Bosons with frustrated hopping on the body-centred tetragonal lattice at filling 1

Each site of the infinite body-centred tetragonal lattice (square layers, each site above the centre of a square) holds any number of bosons, n = b†b. A site has 4 in-plane bonds and 8 interlayer bonds.
H = Σ_in-plane K_ij + 2 Σ_interlayer K_ij + Σ u_i, with K_ij = b_i†b_j + h.c. and u = 20n(n − 1).
Bound e, the lowest energy per site at mean density ⟨n⟩ = 1.

Bounds and percentage ranges are rounded outwards (lower ends down, upper ends up). Gaps and other percentages come from the printed numbers.

Anderson's bound writes H as a sum of overlapping cluster Hamiltonians h, each at least its lowest level. Single bonds need no chemical potential here. Each h conserves N = Σ n, so small N can be diagonalized (levels at or near the minimum are rounded down, to certified floors). For the tail of large N, h is bounded by a sum of one-site floors, since ±K_ij ≤ n_i + n_j.
An in-plane bond has h = K₁₂ + 0.05(u₁ + u₂). On |0, 2⟩, |1, 1⟩, |2, 0⟩ it is [2, √2, 0; √2, 0, √2; 0, √2, 2]. For N = 0…2 the lowest levels are 0, −1, −1.2361. For whole n the floor is n² − 2n ≥ n − 2 on each end, so h ≥ N − 4, which is at least −1 from N = 3 on.
An interlayer bond has 2 times the h of an in-plane bond.
So e ≥ 2 × (−1.2361) + 4 × (−2.4722) ≥ −12.361.

Trial states bound e from above. The best Gutzwiller product of one-site states that was found has probabilities P(0), P(1), … ≈ 0.125, 0.754, 0.118, 0.003, <0.001, … with |⟨b⟩| = 0.76; its phases are optimized over a 2-site cell. From its unrounded amplitudes, on-site energy 5.0965 and hopping −6.9649 give e ≤ −1.868. Products of clusters of 2 sites, holding 1/8 of the interlayer bonds, give −1.917. Those of 3 and 1 sites, holding 1/8 of the in-plane bonds and 1/8 of the interlayer bonds, give −1.920. Those of 4 sites, holding 1/4 of the in-plane bonds and 1/4 of the interlayer bonds, give −1.968.

In the table, a cluster's bonds first have equal weights within a class, each with its share of its ends. Then each u, n and bond gets its own weight. The chemical potential is optimized for every entry. Sectors up to the listed N are certified one by one. A 4-clique is four mutually bonded sites. An asterisk means that the tail's floor is reached, so a higher N could do better. Gaps from the reweighted bounds to −1.968 are relative to T = 6.95, the size of the hopping energy in the cluster product.
clusters | sites | N ≤ | states in the largest sector | e ≥ (equal) | e ≥ (reweighted) | gap | seconds
bonds | 2, 2 | 24 | 25 | −12.361 | −12.361 | 150% | 0.5
pairs of adjacent bonds of one class | 3, 3 | 6 | 28 | −10.717 | −10.584 | 124% | 0.5
triangles | 3 | 12 | 91 | −5.867 | −5.007* | 44% | 0.9
4-cliques | 4 | 8 | 165 | −4.478 | −4.478 | 36% | 0.2

At the optimum the 4-site cluster has N = 4, and P(n) ≈ 0.081, 0.840, 0.078, 0.001, <0.001, …, against 0.122, 0.759, 0.116, 0.003, <0.001, … in the cluster product. Thus −4.478 ≤ e ≤ −1.968, and the Gutzwiller bound is too high by 1.4% to 38% of T.

With the hopping scaled by s, using reweighted 4-cliques:
s | e ≥ | Gutzwiller e ≤ | its largest |⟨b⟩|
1/4 | −0.377 | 0.000 | 0
1/2 | −1.324 | 0.000 | 0
3/4 | −2.711 | −0.424 | 0.59
5/4 | −6.554 | −3.798 | 0.83
3/2 | −8.858 | −5.996 | 0.87
2 | −13.898 | −10.839 | 0.92
As e is concave in s, the true hopping energy at s = 1 is at least (−13.898 + 1.968)/1 = −11.93 and at most (−1.968 + 0.377)/0.75 < −2.121.